The magnetization curve of the spin-½ Heisenberg J₂–J₃ chain

Each site n ∈ ℤ has a spin Sₙ of length ½ (ħ = 1), and

H = H₀ − h Sᶻ_total, with H₀ = Σₙ [Sₙ·Sₙ₊₂ + 0.5 Sₙ·Sₙ₊₃].

Bound M, the ground state's Sᶻ per site, for h ≥ 0.

Bounds on energies, M and h are rounded outwards (lower ones down, upper ones up). Widths come from the printed bounds.

Let e(h) be the ground-state energy per site. At h = 1.75, the translates of

K = 0.37 S₁·S₃ + 0.26 S₂·S₄ + 0.37 S₃·S₅ + 0.25 S₁·S₄ + 0.25 S₂·S₅ − 0.33 Sᶻ₁ − 0.32 Sᶻ₂ − 0.45 Sᶻ₃ − 0.32 Sᶻ₄ − 0.33 Sᶻ₅

add up to H. The lowest sectors of K begin at −0.450 for total Sᶻ = −½ (10 states), −0.743 for ½ (10), −0.734 for 3/2 (5) and −0.5 for 5/2 (1). So e(1.75) ≥ −0.743.

Below, L ≤ e comes in the same way from clusters of up to eleven spins, with optimized weights. These are separate certificates, which are not printed, and L(1.75) = −0.667 improves on the bound from K. A matrix-product state with ⟨H₀⟩ ≤ ε and magnetization m (both rounded safely) gives e ≤ U = ε − hm, rounded up. Reversing all spins shows that M ≥ 0 for h > 0. A ground state at h is a trial state at h′, so (h′ − h)M ≤ U(h) − L(h′), and the best h′ on each side gives the last column. A cluster certificate proves M = 0.5 for h > 2.720.

h | ε | m | U | L | proved M
0 | −0.473 | 0 | −0.473 | −0.496 | within ±0.072
0.25 | −0.4709 | 0.009 | −0.4731 | −0.5 | 0 to 0.11
0.5 | −0.4503 | 0.0624 | −0.4815 | −0.511 | 0 to 0.14
0.75 | −0.4352 | 0.0867 | −0.5002 | −0.527 | 0.005 to 0.16
1 | −0.4127 | 0.1123 | −0.525 | −0.55 | 0.03 to 0.19
1.25 | −0.3802 | 0.1411 | −0.5565 | −0.582 | 0.06 to 0.23
1.5 | −0.3472 | 0.1666 | −0.5971 | −0.618 | 0.09 to 0.26
1.75 | −0.211 | 0.25 | −0.6485 | −0.667 | 0.13 to 0.31
2 | −0.1933 | 0.2588 | −0.7109 | −0.727 | 0.18 to 0.37
2.25 | −0.0426 | 0.3333 | −0.7925 | −0.803 | 0.26 to 0.41
2.5 | 0.1544 | 0.4166 | −0.8871 | −0.895 | 0.33 to 0.46
2.75 | 0.375 | 0.5 | −1 | −1 | 0.5

The trial magnetization rises at every step of this grid until it saturates.

At h = 1.25, the rows 0.5 and 1.75 give (−0.511 + 0.5565)/0.75 ≤ M ≤ (−0.5565 + 0.667)/0.5. That interval depends on the cluster as follows. The row S₁…S₅ beats the −0.743 of K on the same cluster, because K has simple weights in place of the optimal ones.

cluster | L(0.5) | L(1.75) | M(1.25) | width, as a part of saturation | time
S₁…S₄ | −0.809 | −0.841 | 0 to 0.5 | 100% | 0.04 s
S₁…S₅ | −0.617 | −0.742 | 0 to 0.38 | 76% | 0.06 s
S₁…S₆ | −0.57 | −0.72 | 0 to 0.33 | 66% | 0.08 s
S₁…S₇ | −0.544 | −0.696 | 0.01 to 0.28 | 54% | 0.2 s
S₁…S₈ | −0.534 | −0.682 | 0.03 to 0.26 | 46% | 0.7 s
S₁…S₉ | −0.525 | −0.675 | 0.04 to 0.24 | 40% | 1 s
S₁…S₁₀ | −0.518 | −0.671 | 0.05 to 0.23 | 36% | 2 s
up to 11 spins | −0.511 | −0.667 | 0.06 to 0.23 | 34% | 2 s

The rounded table can't prove an exactly flat plateau, but it limits how wide one can be. A state of magnetization M has ⟨H₀⟩ ≥ L + hM for every row of the first table. To be a ground state it must lie at or below every trial energy, which is possible only between the fields listed here for chosen values of M.

M | ⟨H₀⟩ ≥ | lowest h | highest h
0 | −0.496 | 0 | (−0.4352 + 0.496)/0.0867 ≤ 0.71
1/6 | −0.368 | (−0.368 + 0.4352)/(1/6 − 0.0867) ≥ 0.84 | (−0.211 + 0.368)/(0.25 − 1/6) ≤ 1.89
1/4 | −0.227 | (−0.227 + 0.3472)/(0.25 − 0.1666) ≥ 1.44 | (−0.0426 + 0.227)/(0.3333 − 0.25) ≤ 2.22